# Second-order perturbation theory made rigorous with dressed annihilators: one Be–H σ bond and two empty orbitals of the molecule [BeH][OH]

The molecule BeH₂O (SMILES [BeH][OH]). It lies along z. Bond lengths in Å: Be–H3 1.26. We keep 2 electrons in 4 localized RHF/6-31G orbitals, and freeze the other 12. Filled in the mean field: 1 = σ(Be–H3). Empty: 2 = px(Be), 3 = py(Be), 4 = σ*(Be–H3).

H = Σ h_pq E_pq + ½ Σ (pq|rs) (E_pq E_rs − δ_qr E_ps), where E_pq = a†_p↑ a_q↑ + a†_p↓ a_q↓. It is defined by these rounded integrals, in units of 5 millihartree, with h_pq = h_qp and (pq|rs) = (qp|rs) = (rs|pq). Any others are zero.
h11 = −208, h22 = −85, h33 = −85, h44 = −42, h14 = 21
(11|11) = 114, (11|22) = 66, (11|33) = 66, (11|44) = 106, (22|22) = 73, (22|33) = 66, (22|44) = 65, (33|33) = 73, (33|44) = 65, (44|44) = 107
(12|12) = 6, (13|13) = 6, (14|14) = 25, (23|23) = 4, (24|24) = 6, (34|34) = 6
(11|14) = −21, (22|14) = 6, (33|14) = 6, (44|14) = −24
(12|24) = 5, (13|34) = 5

Proved bounds are rounded outwards, and the gaps between them come from the printed numbers. Means, estimates and other approximate numbers below are rounded one at a time, so a list of them can miss its exact total in the last digit, and one that shows as zero may just be small.

The aim is to bound the lowest energy E of 2 electrons from below. The plan, which follows Hastings, is to square operators that annihilate the ground state to first order in the repulsion. Write E12 for E_pq with p = 1 and q = 2, n1 = E11, T12 = E12 + E21, a1 = a_1↑ and |A|² = A†A.

## Normal order about the mean field

The mean-field determinant Φ = |2000⟩ has the energy −302, which is worked out below. Let i and j run over its filled orbitals and a and b over its empty ones, and count holes and excited electrons by x1 = 2 − n1, x2 = n2, x3 = n3 and x4 = n4. Then
H = −302 + F + V + V† + W,
where V = ½ Σ (ia|jb) E_ai E_bj excites two electrons:
V = 3 E21² + 3 E31² + 12.5 E41²
W is the rest of the repulsion, written with operators X_pq (p ≤ q) that give zero on Φ: the de-excitations E_ia, the T_ij and T_ab, and δn_p, which is n_p less its value in Φ. It is Σ (pq|rs) X_pq† X_rs, with a factor ½ on each term in which neither X is a de-excitation. That leaves a one-electron operator F. It is the Fock operator, measured from Φ,
94 x1 + 41 x2 + 41 x3 + 145 x4
less the self-repulsion that W gives to a single hole or excited electron, which is ½ Σ_k (ik|kj) or ½ Σ_c (ac|cb), summed over the orbitals on its own side:
F = 37 x1 − 0.5 x2 − 0.5 x3 + 85.5 x4

## A trial state

H is small enough to diagonalize numerically, so we use the ground state and its energy to choose a short trial state, allowing up to seven configurations and 26 determinants in all. For an upper bound, mix these configurations, where |2000⟩ means a†_1↑ a†_1↓ acting on the vacuum, and so on:
φ1 = |2000⟩
φ2 = |0002⟩
φ3 = |0200⟩ + |0020⟩
The determinant |2000⟩ has the energy −2·208 + 114 = −302. By the Slater–Condon rules, the lower triangle of ⟨φi|H + 302|φj⟩ is
φ1: 0
φ2: 25, 325
φ3: 12, 12, 418
Take ψ = 50 φ1 − 4 φ2 − φ3. Then ⟨ψ|H + 302|ψ⟩ = −5486 and ⟨ψ|ψ⟩ = 2518, so E ≤ −302 − 5486/2518 ≤ −304.17.

For comparison, second-order perturbation theory lowers the energy by Σ (ia|jb)(2 (ia|jb) − (ib|ja))/(ε_a + ε_b − ε_i − ε_j). With the diagonal of the Fock matrix as ε, and one term for each set of orbitals, that is 36/270 + 36/270 + 625/478 ≈ 1.57. It is an estimate, and not a bound in either direction.

## Dropping the rest of the repulsion

W gives zero on Φ, so dropping it costs nothing at first order. But it has to be nonnegative, and the factor ½, or the rounding of the integrals, can spoil that. Here |E12|² has the coefficient 6, T24² has 3 and each of their cross terms 5, whose square is more than the product. Add a little of some |X|², and pay for that out of F, using |E_ia|² ≤ x_i + x_a, δn_p² ≤ 2 x_p, and T_pq² ≤ 2 x_p + 2 x_q for two filled or two empty orbitals. Where W has some to spare, it can give to F instead, because an integer q has q² ≥ ±q. We tune these amounts numerically for the best bound, together with the weights of the squares in the next section.

Since the δn add up to zero, δn4 can be eliminated, and an exact Cholesky factorization of the coefficients then shows that
W + 1.5 δn4² + 12|E14|² + 1.2 T24² + 1.2 T34² − 5.7 δn1² ≥ 0.
The terms after W are at most 6.3 x1 + 2.4 x2 + 2.4 x3 + 19.8 x4, which comes out of F.

## Dressing the annihilators

To first order the ground state is (1 − ½ Σ t_iajb E_ai E_bj) Φ, for some amplitudes t. To that order it is annihilated by a_a + θ_a and by a_i† + θ_i, where
θ_a = Σ t_iajb a_i E_bj (summed over i, j, b) and θ_i = −Σ t_iajb a_a† E_bj (summed over a, j, b).
Square each of these with a weight w_p, and add its partner w_p |θ_p†|², and the same for spin down. The squares contain w_p x_p, which comes out of F. Their cross terms add up to exactly V + V† if
t_iajb = (ia|jb)/(w_i + w_a + w_j + w_b).
What remains is the anticommutator w_p (θ†θ + θθ†), in which the partner has cancelled the terms with six fermion operators. To bound it, expand θ = Σ c_m m, where each m is a different product of three operators that create holes or excited electrons. Each m†m + mm† is at most 1. If m and m′ have no factor in common, m† anticommutes with m′. If they share one or two factors, their cross terms are at most ½ |c c′| or |c c′| times the number of holes and excited electrons in the spin orbitals that they don't share.

The constants add up to the second-order formula with w_a in place of ε_a and −w_i in place of ε_i, so the weights should be as large as F allows. Its coefficients of x, after paying for W, are (30.7, −2.9, −2.9, 65.7). There are as many holes as excited electrons, so a chemical potential can move any amount from one side to the other. Only the sums w_i + w_a matter, and the tightest limit is about w1 + w2 ≤ 27.8. It can be worth exceeding a limit, but then the leftover one-electron operator goes negative, and that is paid for below. To avoid that, some must also be kept back for the cross terms, and a term b T_pq between two filled or two empty orbitals needs the amounts kept back from them to have a product of about b² or more. We alternate between tuning and adjusting what is kept back for the cross terms, and stop after three adjustments. Tuning the weights numerically, together with the changes to W, gives
w1 = 13, w2 = 13, w3 = 13, w4 = 82
The second-order formula then gives 36/52 + 36/52 + 625/190 ≈ 4.67.
With Σ for the sum over the two spins, and rounding up,
θ1 = −(6/52) a2†E21 − (6/52) a3†E31 − (25/190) a4†E41
13 Σ (θ1†θ1 + θ1θ1†) ≤ 1.15 + 0.38 x2 + 0.38 x3 + 0.4 x4
θ2 = (6/52) a1E21
13 Σ (θ2†θ2 + θ2θ2†) ≤ 0.35
θ3 = (6/52) a1E31
13 Σ (θ3†θ3 + θ3θ3†) ≤ 0.35
θ4 = (25/190) a1E41
82 Σ (θ4†θ4 + θ4θ4†) ≤ 2.84

Subtracting all this leaves the one-electron operator
17.7 x1 − 16.28 x2 − 16.28 x3 − 16.7 x4
It is zero in Φ. Filling the lowest eigenvectors of its matrix, with their eigenvalues bounded in exact arithmetic, shows that it is never below 0. Hence
E ≥ −302 − 1.15 − 0.35 − 0.35 − 2.84 = −306.69

The lower bound is at most 2.52 below the upper bound. Evaluating each nonnegative part in ψ shows where that slack lies.

| part | slack |
| --- | --- |
| the squares of the dressed operators | 1.44 |
| their partners | 0.02 |
| the bounds on the anticommutators | 0.03 |
| the dropped W, and the bounds on the terms added to it | 1.00 |
| the leftover one-electron operator | 0.01 |
| rounding of the total and of the rows above | 0.02 |

We also tried keeping parts of |E12|², |E13|² and |E14|² back from W and dressing them too, but tuning showed that little or nothing is worth keeping, so we stay with the simpler proof. For such a try we roughly estimate each de-excitation's gain, and take up to four, in the order of their orbitals, from those whose estimates are over 8% of the largest.

## Result

So −306.69 ≤ E ≤ −304.17 is proved for this Hamiltonian. The window is 2.52 wide (about 13 millihartree), against the 2.17 by which the upper bound lies below the mean-field determinant. Diagonalizing in floating point gives E ≈ −304.20, which isn't part of the proof.

# The same method for two C–H σ bonds of oxirane with its C1–C2 bond stretched to 1.90 Å

Oxirane (C₂H₄O, SMILES C1CO1, with its heavy atoms numbered from the left), with its C1–C2 bond stretched from 1.46 to 1.90 Å. Bond lengths in Å: C2–H6, C2–H7 1.07. We keep 4 electrons in 4 delocalized RHF/6-31G* orbitals, named by their main parts, and freeze the other 20. Filled in the mean field: 1 = σ(C2–H6) + σ(C2–H7), 2 = σ(C2–H6) − σ(C2–H7). Empty: 3 = σ*(C2–H6) + σ*(C2–H7), 4 = σ*(C2–H6) − σ*(C2–H7).

H = Σ h_pq E_pq + ½ Σ (pq|rs) (E_pq E_rs − δ_qr E_ps), where E_pq = a†_p↑ a_q↑ + a†_p↓ a_q↓. It is defined by these rounded integrals, in units of 10 millihartree, with h_pq = h_qp and (pq|rs) = (qp|rs) = (rs|pq). Any others are zero.
h11 = −236, h22 = −208, h33 = −135, h44 = −122, h13 = −23, h24 = −16
(11|11) = 59, (11|22) = 54, (11|33) = 54, (11|44) = 53, (22|22) = 54, (22|33) = 51, (22|44) = 53, (33|33) = 53, (33|44) = 51, (44|44) = 56
(12|12) = 16, (13|13) = 11, (14|14) = 5, (23|23) = 8, (24|24) = 12, (34|34) = 12
(11|13) = 9, (11|24) = 5, (22|13) = 4, (22|24) = 4, (33|13) = 5, (33|24) = 1, (44|13) = 5, (44|24) = 7
(12|14) = −2, (12|23) = −7, (12|34) = 12, (13|24) = 8, (14|23) = 5, (14|34) = −3, (23|34) = −7

The aim is to bound the lowest energy E of 4 electrons from below.

## Normal order about the mean field

The mean-field determinant Φ = |2200⟩ has the energy −591, which is worked out below. Let i and j run over its filled orbitals and a and b over its empty ones, and count holes and excited electrons by x1 = 2 − n1, x2 = 2 − n2, x3 = n3 and x4 = n4. Then
H = −591 + F + V + V† + W,
where V = ½ Σ (ia|jb) E_ai E_bj excites two electrons:
V = 5.5 E31² + 8 E31E42 + 2.5 E41² + 5 E41E32 + 4 E32² + 6 E42²
W is the rest of the repulsion, written with operators X_pq (p ≤ q) that give zero on Φ: the de-excitations E_ia, the T_ij and T_ab, and δn_p, which is n_p less its value in Φ. That leaves a one-electron operator F. It is the Fock operator, measured from Φ,
85 x1 + 62 x2 + 56 x3 + 73 x4 + T13
less the self-repulsion that W gives to a single hole or excited electron, which is ½ Σ_k (ik|kj) or ½ Σ_c (ac|cb), summed over the orbitals on its own side:
F = 47.5 x1 + 27 x2 + 23.5 x3 + 39 x4 + T13

## A trial state

H is small enough to diagonalize numerically, so we use the ground state and its energy to choose a short trial state, allowing up to seven configurations and 26 determinants in all. For an upper bound, mix these configurations, where |↑2↓0⟩ means a†_1↑ a†_2↑ a†_2↓ a†_3↓ acting on the vacuum, and so on:
φ1 = |2200⟩
φ2 = |↑↓↑↓⟩ − |↑↓↓↑⟩ − |↓↑↑↓⟩ + |↓↑↓↑⟩
φ3 = |2002⟩
φ4 = |0220⟩
φ5 = |2020⟩
φ6 = |0202⟩
φ7 = |↑2↓0⟩ − |↓2↑0⟩
The determinant |2200⟩ has the energy −2·236 − 2·208 + 59 + 54 + 4·54 − 2·16 = −591. By the Slater–Condon rules, the lower triangle of ⟨φi|H + 591|φj⟩ is
φ1: 0
φ2: −26, 864
φ3: 12, 32, 192
φ4: 11, 32, 0, 200
φ5: 8, 38, 12, 16, 155
φ6: 5, 38, 16, 12, 0, 229
φ7: 2, 18, 0, −6, 14, −6, 218
Take ψ = 200 φ1 + 7 φ2 − 13 φ3 − 11 φ4 − 10 φ5 − 4 φ6 − 2 φ7. Then ⟨ψ|H + 591|ψ⟩ = −115324 and ⟨ψ|ψ⟩ = 40610, so E ≤ −591 − 115324/40610 ≤ −593.83.

For comparison, second-order perturbation theory lowers the energy by Σ (ia|jb)(2 (ia|jb) − (ib|ja))/(ε_a + ε_b − ε_i − ε_j). With the diagonal of the Fock matrix as ε, and one term for each set of orbitals, that is 121/282 + 196/276 + 25/316 + 64/236 + 144/270 ≈ 2.02.

## Dropping the rest of the repulsion

W gives zero on Φ, so dropping it costs nothing at first order. But it has to be nonnegative, and the factor ½, or the rounding of the integrals, can spoil that. Here |E23|² has the coefficient 8, T34² has 6 and each of their cross terms −7, whose square is more than the product. Add a little of some |X|², and pay for that out of F, using |E_ia|² ≤ x_i + x_a, δn_p² ≤ 2 x_p, and T_pq² ≤ 2 x_p + 2 x_q for two filled or two empty orbitals. Where W has some to spare, it can give to F instead, because an integer q has q² ≥ ±q.

Since the δn add up to zero, δn4 can be eliminated, and an exact Cholesky factorization of the coefficients then shows that
W + 0.1 δn1² + 0.4 δn3² + 0.9 δn4² + 1.9|E13|² + |E23|² + |E24|² ≥ 0.
The terms after W are at most 2.1 x1 + 2 x2 + 3.7 x3 + 2.8 x4, which comes out of F.

## Dressing the annihilators

The constants add up to the second-order formula with w_a in place of ε_a and −w_i in place of ε_i, so the weights should be as large as F allows. Its coefficients of x, after paying for W, are (45.4, 25, 19.8, 36.2). Only the sums w_i + w_a matter, and the tightest limit is about w2 + w3 ≤ 44.8. It can be worth exceeding a limit, but then the leftover one-electron operator goes negative, and that is paid for below. Tuning the weights numerically, together with the changes to W, gives
w1 = 33, w2 = 20, w3 = 20, w4 = 36
The second-order formula then gives 121/106 + 196/109 + 25/138 + 64/80 + 144/112 ≈ 5.21.
With Σ for the sum over the two spins, and rounding up,
θ1 = −(11/106) a3†E31 − (8/109) a3†E42 − (5/138) a4†E41 − (5/109) a4†E32
33 Σ (θ1†θ1 + θ1θ1†) ≤ 1.35 + 0.34 x1 + 0.45 x2 + 0.62 x3 + 0.65 x4
θ2 = −(5/109) a3†E41 − (8/80) a3†E32 − (8/109) a4†E31 − (12/112) a4†E42
20 Σ (θ2†θ2 + θ2θ2†) ≤ 1.19 + 0.37 x1 + 0.31 x2 + 0.63 x3 + 0.62 x4
θ3 = (11/106) a1E31 + (8/109) a1E42 + (5/109) a2E41 + (8/80) a2E32
20 Σ (θ3†θ3 + θ3θ3†) ≤ 1.17 + 0.6 x1 + 0.62 x2 + 0.3 x3 + 0.37 x4
θ4 = (5/138) a1E41 + (5/109) a1E32 + (8/109) a2E31 + (12/112) a2E42
36 Σ (θ4†θ4 + θ4θ4†) ≤ 1.52 + 0.72 x1 + 0.69 x2 + 0.5 x3 + 0.38 x4

Subtracting all this leaves the one-electron operator
10.37 x1 + 2.93 x2 − 2.25 x3 − 1.82 x4 + T13
It is zero in Φ. Filling the lowest eigenvectors of its matrix, with their eigenvalues bounded in exact arithmetic, shows that it is never below −0.25. Hence
E ≥ −591 − 1.35 − 1.19 − 1.17 − 1.52 − 0.25 = −596.48

The lower bound is at most 2.65 below the upper bound.

| part | slack |
| --- | --- |
| the squares of the dressed operators | 1.23 |
| their partners | 0.04 |
| the bounds on the anticommutators | 0.15 |
| the dropped W, and the bounds on the terms added to it | 0.90 |
| the leftover one-electron operator | 0.33 |

We also tried keeping parts of |E13|², |E23|² and |E24|² back from W and dressing them too, but tuning showed that little or nothing is worth keeping, so we stay with the simpler proof.

## Result

So −596.48 ≤ E ≤ −593.83 is proved for this Hamiltonian. The window is 2.65 wide (about 27 millihartree), against the 2.83 by which the upper bound lies below the mean-field determinant. Diagonalizing in floating point gives E ≈ −593.93, which isn't part of the proof.

# The same method for 6 electrons in 5 orbitals of disulfane with its S1–S2–H4 angle at 100°

Disulfane (H₂S₂, SMILES SS, with its heavy atoms numbered from the left), with its S1–S2–H4 angle set to 100°. Bond lengths in Å: S1–S2 2.04; S2–H4 1.34. We keep 6 electrons in 5 localized RHF/6-31G* orbitals, and freeze the other 28. Filled in the mean field: 1 = σ(S2–H4), 2 = σ(S1–S2), 3 = p(S2). Empty: 4 = σ*(S1–S2), 5 = σ*(S2–H4).

H = Σ h_pq E_pq + ½ Σ (pq|rs) (E_pq E_rs − δ_qr E_ps), where E_pq = a†_p↑ a_q↑ + a†_p↓ a_q↓. It is defined by these rounded integrals, in millihartree, with h_pq = h_qp and (pq|rs) = (qp|rs) = (rs|pq). Any others are zero.
h11 = −2796, h22 = −2681, h33 = −2360, h44 = −1924, h55 = −1988, h12 = −135, h13 = 3, h14 = 53, h15 = −191, h23 = −1, h24 = 296, h25 = −55, h34 = −6, h35 = 1, h45 = 20
(11|11) = 636, (11|22) = 339, (11|33) = 395, (11|44) = 321, (11|55) = 546, (22|22) = 566, (22|33) = 374, (22|44) = 447, (22|55) = 331, (33|33) = 465, (33|44) = 348, (33|55) = 378, (44|44) = 407, (44|55) = 314, (55|55) = 524
(12|12) = 13, (13|13) = 27, (14|14) = 15, (15|15) = 133, (23|23) = 23, (24|24) = 104, (25|25) = 12, (34|34) = 17, (35|35) = 20, (45|45) = 14
(11|12) = 11, (11|14) = −6, (11|15) = −39, (11|24) = −78, (11|25) = 25, (11|34) = 2, (11|45) = −10, (22|12) = 19, (22|14) = −24, (22|15) = 59, (22|23) = 2, (22|25) = 8, (22|34) = 1, (22|45) = −11, (33|12) = 10, (33|13) = −1, (33|14) = −5, (33|15) = 71, (33|23) = −1, (33|24) = −84, (33|25) = 5, (33|34) = 2, (33|45) = 4, (44|12) = 9, (44|14) = −12, (44|15) = 54, (44|25) = 2, (44|45) = −2, (55|12) = 4, (55|15) = −53, (55|24) = −73, (55|25) = 16, (55|34) = 1, (55|45) = −2
(12|14) = −12, (12|15) = 8, (12|24) = −6, (12|25) = 10, (12|45) = −10, (13|23) = 8, (13|34) = −5, (13|35) = 20, (14|15) = −6, (14|24) = −2, (14|25) = −9, (14|45) = 12, (15|24) = −26, (15|25) = −6, (15|45) = 5, (23|34) = −17, (23|35) = 5, (24|25) = −6, (24|34) = −1, (24|45) = −4, (25|45) = −12, (34|35) = −4

The aim is to bound the lowest energy E of 6 electrons from below.

## Normal order about the mean field

The mean-field determinant Φ = |22200⟩ has the energy −9701, which is worked out below. Let i and j run over its filled orbitals and a and b over its empty ones, and count holes and excited electrons by x1 = 2 − n1, x2 = 2 − n2, x3 = 2 − n3, x4 = n4 and x5 = n5. Then
H = −9701 + F + V + V† + W,
where V = ½ Σ (ia|jb) E_ai E_bj excites two electrons:
V = 7.5 E41² − 6 E41E51 − 2 E41E42 − 9 E41E52 + 66.5 E51² − 26 E51E42 − 6 E51E52 + 52 E42² − 6 E42E52 − E42E43 + 6 E52² + 8.5 E43² − 4 E43E53 + 10 E53²
W is the rest of the repulsion, written with operators X_pq (p ≤ q) that give zero on Φ: the de-excitations E_ia, the T_ij and T_ab, and δn_p, which is n_p less its value in Φ. That leaves a one-electron operator F. It is the Fock operator, measured from Φ,
732 x1 + 725 x2 + 407 x3 + 172 x4 + 357 x5 − 93 T12 + 2 T13 + T24 + 2 T34 + T35 + 2 T45
less the self-repulsion that W gives to a single hole or excited electron, which is ½ Σ_k (ik|kj) or ½ Σ_c (ac|cb), summed over the orbitals on its own side:
F = 394 x1 + 424 x2 + 149.5 x3 − 38.5 x4 + 88 x5 − 74 T12 + 1.5 T13 + 0.5 T23 + T24 + 2 T34 + T35 + 4 T45

## A trial state

H is small enough to diagonalize numerically, so we use the ground state and its energy to choose a short trial state, allowing up to seven configurations and 26 determinants in all. For an upper bound, mix these configurations, where |↑↓202⟩ means a†_1↑ a†_2↓ a†_3↑ a†_3↓ a†_5↑ a†_5↓ acting on the vacuum, and so on:
φ1 = |22200⟩
φ2 = |02202⟩
φ3 = |20220⟩
φ4 = |↑↑2↓↓⟩ − 2|↑↓2↑↓⟩ + |↑↓2↓↑⟩ + |↓↑2↑↓⟩ − 2|↓↑2↓↑⟩ + |↓↓2↑↑⟩
φ5 = |22020⟩
φ6 = |22002⟩
φ7 = |↑↓202⟩ − |↓↑202⟩
The determinant |22200⟩ has the energy −2·2796 − 2·2681 − 2·2360 + 636 + 566 + 465 + 4·339 + 4·395 + 4·374 − 2·13 − 2·27 − 2·23 = −9701. By the Slater–Condon rules, the lower triangle of ⟨φi|H + 9701|φj⟩ is
φ1: 0
φ2: 133, 1420
φ3: 104, 0, 1187
φ4: −156, −96, −96, 16356
φ5: 17, 0, 23, 0, 672
φ6: 20, 27, 0, 0, 14, 1045
φ7: 12, −180, 0, −90, 0, −16, 2876
Take ψ = 100 φ1 − 9 φ2 − 8 φ3 + φ4 − 2 φ5 − 2 φ6 − φ7. Then ⟨ψ|H + 9701|ψ⟩ = −235152 and ⟨ψ|ψ⟩ = 10167, so E ≤ −9701 − 235152/10167 ≤ −9724.1.

For comparison, second-order perturbation theory lowers the energy by Σ (ia|jb)(2 (ia|jb) − (ib|ja))/(ε_a + ε_b − ε_i − ε_j). With the diagonal of the Fock matrix as ε, and one term for each set of orbitals, that is 225/1808 + 72/1993 + 8/1801 + 2092/1986 + 17689/2178 + 72/2171 + 10816/1794 + 72/1979 + 2/1476 + 144/2164 + 289/1158 + 32/1343 + 400/1528 ≈ 16.0.

## Dropping the rest of the repulsion

W gives zero on Φ, so dropping it costs nothing at first order. But it has to be nonnegative, and the factor ½, or the rounding of the integrals, can spoil that. Here T13² has the coefficient 13.5, |E35|² has 20 and each of their cross terms 20, whose square is more than the product. Add a little of some |X|², and pay for that out of F, using |E_ia|² ≤ x_i + x_a, δn_p² ≤ 2 x_p, and T_pq² ≤ 2 x_p + 2 x_q for two filled or two empty orbitals. Where W has some to spare, it can give to F instead, because an integer q has q² ≥ ±q.

Since the δn add up to zero, δn5 can be eliminated, and an exact Cholesky factorization of the coefficients then shows that
W + 3 δn4² + 14 δn5² + 2 T12² + 2 T13² + 16|E14|² + 12|E15|² + 4 T23² + 24|E25|² + 7|E34|² + 10|E35|² + 2 T45² − 38 δn1² − 25 δn2² − 17 δn3² ≥ 0.
The terms after W are at most −2 x1 + 11 x2 + 12 x3 + 33 x4 + 78 x5, which comes out of F.

## Dressing the annihilators

The constants add up to the second-order formula with w_a in place of ε_a and −w_i in place of ε_i, so the weights should be as large as F allows. Its coefficients of x, after paying for W, are (396, 413, 137.5, −71.5, 10). Only the sums w_i + w_a matter, and the tightest limit is about w3 + w4 ≤ 66. It can be worth exceeding a limit, but then the leftover one-electron operator goes negative, and that is paid for below. Tuning the weights numerically, together with the changes to W, gives
w1 = 198, w2 = 213, w3 = 20, w4 = 20, w5 = 103
The second-order formula then gives 225/436 + 72/519 + 8/451 + 2092/534 + 17689/602 + 72/617 + 10816/466 + 72/549 + 2/273 + 144/632 + 289/80 + 32/163 + 400/246 ≈ 63.1.
With Σ for the sum over the two spins, and rounding up,
θ1 = −(15/436) a4†E41 + (6/519) a4†E51 + (2/451) a4†E42 + (9/534) a4†E52 + (6/519) a5†E41 − (133/602) a5†E51 + (26/534) a5†E42 + (6/617) a5†E52
198 Σ (θ1†θ1 + θ1θ1†) ≤ 21.5 + 3.2 x1 + 3.7 x2 + 6 x4 + 5.8 x5
θ2 = (2/451) a4†E41 + (26/534) a4†E51 − (104/466) a4†E42 + (6/549) a4†E52 + (1/273) a4†E43 + (9/534) a5†E41 + (6/617) a5†E51 + (6/549) a5†E42 − (12/632) a5†E52
213 Σ (θ2†θ2 + θ2θ2†) ≤ 23.1 + 3.7 x1 + 3.3 x2 + 0.3 x3 + 5.3 x4 + 5.5 x5
θ3 = (1/273) a4†E42 − (17/80) a4†E43 + (4/163) a4†E53 + (4/163) a5†E43 − (20/246) a5†E53
20 Σ (θ3†θ3 + θ3θ3†) ≤ 2.2 + 0.1 x2 + 0.1 x3 + 0.7 x4 + 0.7 x5
θ4 = (15/436) a1E41 − (6/519) a1E51 − (2/451) a1E42 − (9/534) a1E52 − (2/451) a2E41 − (26/534) a2E51 + (104/466) a2E42 − (6/549) a2E52 − (1/273) a2E43 − (1/273) a3E42 + (17/80) a3E43 − (4/163) a3E53
20 Σ (θ4†θ4 + θ4θ4†) ≤ 4.1 + 0.8 x1 + 1.6 x2 + 1.3 x3 + 0.5 x4 + 0.5 x5
θ5 = −(6/519) a1E41 + (133/602) a1E51 − (26/534) a1E42 − (6/617) a1E52 − (9/534) a2E41 − (6/617) a2E51 − (6/549) a2E42 + (12/632) a2E52 − (4/163) a3E43 + (20/246) a3E53
103 Σ (θ5†θ5 + θ5θ5†) ≤ 12.5 + 4.6 x1 + 3 x2 + 2.4 x3 + 2.2 x4 + 1.9 x5

Subtracting all this leaves the one-electron operator
185.7 x1 + 188.3 x2 + 113.4 x3 − 106.2 x4 − 107.4 x5 − 74 T12 + 1.5 T13 + 0.5 T23 + T24 + 2 T34 + T35 + 4 T45
It is zero in Φ. Filling the lowest eigenvectors of its matrix, with their eigenvalues bounded in exact arithmetic, shows that it is never below −1.2. Hence
E ≥ −9701 − 21.5 − 23.1 − 2.2 − 4.1 − 12.5 − 1.2 = −9765.6

The lower bound is at most 41.5 below the upper bound.

| part | slack |
| --- | --- |
| the squares of the dressed operators | 26.5 |
| their partners | 0.5 |
| the bounds on the anticommutators | 1.2 |
| the dropped W, and the bounds on the terms added to it | 9.8 |
| the leftover one-electron operator | 3.5 |

We also tried keeping parts of |E15|², |E24|² and |E34|² back from W and dressing them too, but tuning showed that little or nothing is worth keeping, so we stay with the simpler proof.

## Result

So −9765.6 ≤ E ≤ −9724.1 is proved for this Hamiltonian. The window is 41.5 millihartree wide, against the 23.1 by which the upper bound lies below the mean-field determinant. Diagonalizing in floating point gives E ≈ −9724.9, which isn't part of the proof.